Where are the electrons of Ir⁹⁺?

The iridium ion Ir⁹⁺ has 68 electrons and a fixed nucleus, with H = Σᵢ(−½∇ᵢ² − 77/rᵢ) + W (continuum, nonrelativistic, atomic units), where W sums 1/rᵢⱼ over 2278 pairs. Let n count the electrons within R of the nucleus. Bound ⟨n⟩ in an exact ground state, of energy E, for R = 0.026, 0.092, 0.26, 0.84 and 1.5 bohr.

Bounds are rounded outwards (lower ones down, upper ones up). The gap and percentages come from the printed numbers.

The Hartree–Fock determinant [Xe] 4f¹⁴ ¹S gives E ≤ −16786. So for any number t, a lower bound L on H + tn gives, in the ground state, t⟨n⟩ ≥ L − E ≥ L + 16786. Smearing the 68 electrons to Gaussians of width s lowers their repulsion, and their difference from a screening charge (charges q shaped like exp(−r²/a²)) has a positive Coulomb energy. Dropping that square gives Onsager's inequality W ≥ Σᵢu(rᵢ) − D, with u(r) = maxₛ[Σq erf(r/√(a² + s²))/r − 1/(√(2π)s)] and D = ΣΣqq′/√(π(a² + a′²)). That leaves independent electrons, whose lowest levels we add up. At t = 0, (q, a) = (3.6, 0.027), (14, 0.098), (28.8, 0.3), (21.1, 0.67) gives D ≤ 6301.05 (the unrounded sum of self-energies near 191, 798, 1103, 265 and cross terms near 559, 388, 128, 1442, 492, 934). At a few radii, with one term for each Gaussian and the smeared electron's self-energy last, adding the terms as rounded:

r | best s | u(r) | screened charge 77 − ru
0.01 | 0.014 | 129 + 159 + 108 + 36 − 28 = 404 | 73.0
0.03 | 0.018 | 97 + 154 + 108 + 35 − 22 = 372 | 65.8
0.1 | 0.038 | 35.9 + 115.0 + 103.7 + 35.2 − 10.5 = 279.3 | 49.1
0.3 | 0.091 | 12.0 + 46.6 + 79.1 + 33.0 − 4.4 = 166.3 | 27.1
1 | 0.32 | 3.60 + 14.00 + 28.76 + 19.90 − 1.25 = 65.01 | 12.0
3 | 1.3 | 1.20 + 4.66 + 9.59 + 7.01 − 0.31 = 22.15 | 10.6

Lower bounds on the filled levels of −½∇² − 77/r + u are 1s² −2576.03, 2s² −436.47, 2p⁶ −420.87, 3s² −107.25, 3p⁶ −99.65, 3d¹⁰ −85.11, 4s² −27.57, 4p⁶ −24.24, 4d¹⁰ −18.03, 4f¹⁴ −9.69, 5s² −8.83, 5p⁶ −7.68, so E ≥ −10794.00 − 6301.05 ≥ −17096. That gap, 310 or 1.8% of the upper bound's size, gets divided by t, so t can't be small, while a large t distorts the atom.

The term tn is a barrier of radius R for t > 0, which bounds the count from below, and a well for t < 0, which bounds it from above. The screening is refitted each time. The table has the best t tried from a round series, and, if that gives information, a smaller and a larger one.

R | t | L | count
0.026 | 700 | −15784 | ≥ 1.4
0.026 | 1500 | −14479 | ≥ 1.5
0.026 | 3000 | −12759 | ≥ 1.3
0.026 | −500 | −18134 | ≤ 2.7
0.026 | −1000 | −19270 | ≤ 2.5
0.026 | −2000 | −21931 | ≤ 2.6
0.092 | 150 | −15665 | ≥ 7.4
0.092 | 300 | −14419 | ≥ 7.8
0.092 | 700 | −12294 | ≥ 6.4
0.092 | −100 | −18156 | ≤ 13.7
0.092 | −200 | −19320 | ≤ 12.7
0.092 | −500 | −23560 | ≤ 13.6
0.26 | 50 | −15729 | ≥ 21.1
0.26 | 100 | −14528 | ≥ 22.5
0.26 | 200 | −12926 | ≥ 19.3
0.26 | −30 | −17994 | ≤ 40.3
0.26 | −70 | −19338 | ≤ 36.5
0.26 | −150 | −22546 | ≤ 38.4
0.84 | 15 | −16245 | ≥ 36.0
0.84 | 30 | −15531 | ≥ 41.8
0.84 | 70 | −14148 | ≥ 37.6
0.84 | −700 | −64490 | ≤ 68.2 (no information)
1.5 | 15 | −16164 | ≥ 41.4
1.5 | 30 | −15405 | ≥ 46.0
1.5 | 70 | −13853 | ≥ 41.9
1.5 | −700 | −64688 | ≤ 68.5 (no information)

For the barrier of height 300 and radius 0.092, (q, a) = (3.1, 0.027), (14.2, 0.12), (33, 0.33), (17.4, 0.79) gives D ≤ 5722.73 and, per electron, the lower bounds 1s² −2323.40, 2s² −300.86, 2p⁶ −250.46, 3s² −84.35, 3d¹⁰ −77.21, 3p⁶ −74.49, 4s² −23.07, 4p⁶ −19.84, 4d¹⁰ −16.59, 4f¹⁴ −12.02, 5s² −7.92, 5p⁶ −6.85, so H + tn ≥ −8695.32 − 5722.73 ≥ −14419. Hence ⟨n⟩ ≥ (−14419 + 16786)/300 ≥ 7.8.

For the well of depth 200 and radius 0.092, (q, a) = (3.2, 0.025), (15.8, 0.087), (27.5, 0.29), (21.2, 0.68) gives D ≤ 6756.59 and, per electron, the lower bounds 1s² −2744.78, 2p⁶ −564.54, 2s² −558.95, 3s² −115.95, 3p⁶ −107.41, 3d¹⁰ −106.79, 4s² −29.31, 4p⁶ −25.86, 4d¹⁰ −22.36, 5s² −9.14, 4f¹⁴ −8.64, 5p⁶ −7.94, so H + tn ≥ −12563.22 − 6756.59 ≥ −19320. Hence ⟨n⟩ ≤ (−19320 + 16786)/(−200) ≤ 12.7. Keeping the screening of t = 0 would give only 12.9.

Taking the best rows, and that the count lies between 0 and 68:

R | subshells with ⟨r⟩ < R | determinant's count | certified count | enclosed charge 77 − ⟨n⟩
0.026 | 1s | 2.0 | 1.5 to 2.5 | 74.5 to 75.5
0.092 | 1s 2s 2p | 10.0 | 7.8 to 12.7 | 64.3 to 69.2
0.26 | 1s 2s 2p 3s 3p 3d | 28.4 | 22.5 to 36.5 | 40.5 to 54.5
0.84 | 1s 2s 2p 3s 3p 3d 4s 4p 4d 4f | 59.9 | 41.8 to 68.0 | 9.0 to 35.2
1.5 | 1s 2s 2p 3s 3p 3d 4s 4p 4d 4f 5s 5p | 67.1 | 46.0 to 68.0 | 9.0 to 31.0

The intervals span 50%, 49%, 49%, 44% and 33% of the determinant's counts. On average at most 22.0 electrons lie beyond 1.5 bohr.